Closed-form bounds for a benzenoid C₃₃H₁₉ radical of eight rings in the Hubbard model

The molecule is C₃₃H₁₉, with the SMILES [CH]1C=CC=C2C=C3C(=CC=C4C3=CC3=C5C(=CC6=CC7=CC=CC=C7C=C63)C=CC=C45)C=C12. Its 33 carbons, numbered in that order, have one π orbital each, and the 40 bonds are 1–2–…–27, 28–29–30–31, 32–33, 1–33, 5–33, 7–12, 8–32, 11–31, 14–27, 15–31, 16–28, 18–27 and 20–25. The Hamiltonian is H = −t Σ hᵢⱼ + U Σ nᵢ↑nᵢ↓, where hᵢⱼ = Σσ (c†ᵢσ cⱼσ + h.c.) hops along a bond. Here t = 1 and U = 3, so energies are in units of t.

We bracket E₀, the lowest energy of this finite lattice model with 33 π electrons, from the bond graph and its spectrum. Working figures are rounded, while bounds come from interval arithmetic.

Bounds are rounded outwards (lower ones down, upper ones up), and working figures to the nearest. Gaps and percentages come from the printed bounds.

The graph is bipartite, with the 17 atoms 1, 3, 5, 7, 9, 11, 13, 15, 17, 19, 21, 23, 25, 27, 28, 30 and 32 on one sublattice and 16 on the other, so by Lieb's theorem the ground state has spin 1/2. Its adjacency matrix A has one zero eigenvalue, and the others are ±x, where y = x² solves y¹⁶ − 40y¹⁵ + 719y¹⁴ − … + 4340 = 0. So x = 2.60744, 2.42176, 2.26808, 2.04158, 1.84228, 1.67527, 1.47602, 1.41421, 1.32445, 1.21060, 1.12895, 1 (twice), 0.79812, 0.58532 and 0.41357. Dropping the repulsion gives E₀ ≥ −2Σx ≥ −46.416.

At half filling the repulsion equals 1.5Σ(nᵢ − 1)². Give each atom all of its repulsion and half of each hop. Its d neighbours act as one orbital with hopping √d/2, so that star's lowest energy is 0.75 − √(0.5625 + d). With 19 of degree 2 and 14 of degree 3, E₀ ≥ −19×0.8508 − 14×1.1375 = −32.0902.

Langer and Mattis's bound splits H − 24.75 by spin, into two copies of Tσ + 0.75Σsᵢ(nᵢσ − ½), where Tσ is one spin's hopping and sᵢ = 2nᵢ,−σ − 1 = ±1 is conserved. With s the diagonal matrix of those signs, each is at least −½tr√(A² + 0.5625 − 0.75(As + sA)). Changing sign on one sublattice reverses only the last term, so by concavity it can be dropped:
E₀ ≥ 24.75 − tr√(A² + 0.5625) ≈ 24.75 − 2(2.7132 + 2.5352 + 2.3889 + 2.1750 + 1.9891 + 1.8355 + 1.6556 + 1.6008 + 1.5221 + 1.4241 + 1.3554 + 2×1.2500 + 1.0952 + 0.9514 + 0.8565) − 0.75 = −29.1960, and the certified bound is E₀ ≥ −29.196.

For upper bounds, let the two spins fill the negative levels of −A with opposite staggered potentials ±Δ. At Δ = 0.8, with ω = √(x² + Δ²), each eigenvalue ±x contributes −x²/ω to the hopping energy and Δ/ω to the total staggered moment.

x | eigenvalues | ω | x²/ω | Δ/ω
2.60744 | 2 | 2.7274 | 2.4928 | 0.2933
2.42176 | 2 | 2.5505 | 2.2995 | 0.3137
2.26808 | 2 | 2.4050 | 2.1390 | 0.3326
2.04158 | 2 | 2.1927 | 1.9009 | 0.3648
1.84228 | 2 | 2.0085 | 1.6898 | 0.3983
1.67527 | 2 | 1.8565 | 1.5117 | 0.4309
1.47602 | 2 | 1.6789 | 1.2977 | 0.4765
1.41421 | 2 | 1.6248 | 1.2309 | 0.4924
1.32445 | 2 | 1.5473 | 1.1337 | 0.5170
1.21060 | 2 | 1.4511 | 1.0100 | 0.5513
1.12895 | 2 | 1.3837 | 0.9211 | 0.5782
1.00000 | 4 | 1.2806 | 0.7809 | 0.6247
0.79812 | 2 | 1.1300 | 0.5637 | 0.7080
0.58532 | 2 | 0.9913 | 0.3456 | 0.8070
0.41357 | 2 | 0.9006 | 0.1899 | 0.8883
0.00000 | 1 | 0.8000 | 0.0000 | 1.0000

The hopping energy is −40.5762, and the moment per atom is m = 0.53950. Each atom's double occupancy is (1 − mᵢ²)/4, and uneven moments only lower the total, so this spin-density wave's repulsion is at most 24.75(1 − m²) ≈ 17.5463, and E₀ ≤ −23.029. A self-consistent unrestricted determinant reaches −23.109, with |n↑ − n↓| = 0.64 (17), 0.63 (19, 32), 0.62 (6, 26), 0.61 (13), 0.60 (9, 21, 28), 0.59 (1, 4, 10, 24, 30), 0.57 (2, 3, 22, 23, 29), 0.48 (7, 11, 12, 14, 27), 0.47 (8, 18, 31) and 0.46 (5, 15, 16, 20, 25, 33) on the atoms in brackets.

A product of singlets puts the six-electron ground state on the hexagons {1, 2, 3, 4, 5, 33}, {7, 8, 9, 10, 11, 12}, {15, 16, 28, 29, 30, 31} and {18, 19, 20, 25, 26, 27} (at most −4.4333 each) and the two-electron one on 13–14, 21–22 and 23–24 (1.5 − √6.25 = −1.0000 each), and leaves one electron on each of atoms 6, 17 and 32. The other 13 bonds average to zero, so E₀ ≤ −20.733.

With the unrestricted determinant, −29.196 ≤ E₀ ≤ −23.109, a gap of 26% of that state's binding energy from separate atoms. Redoing the closed-form constructions at other U gives:

U | E₀ ≥ | ≤ spin-density wave | ≤ product of singlets | gap to the best of these
0.5 | −42.635 | −42.294 | −34.397 | 0.81%
1 | −39.274 | −38.174 | −31.089 | 2.9%
2 | −33.650 | −30.009 | −25.345 | 12%
4 | −25.628 | −18.295 | −17.160 | 40%
8 | −16.715 | −9.758 | −9.608 | 71%
16 | −9.450 | −4.968 | −4.979 | 90%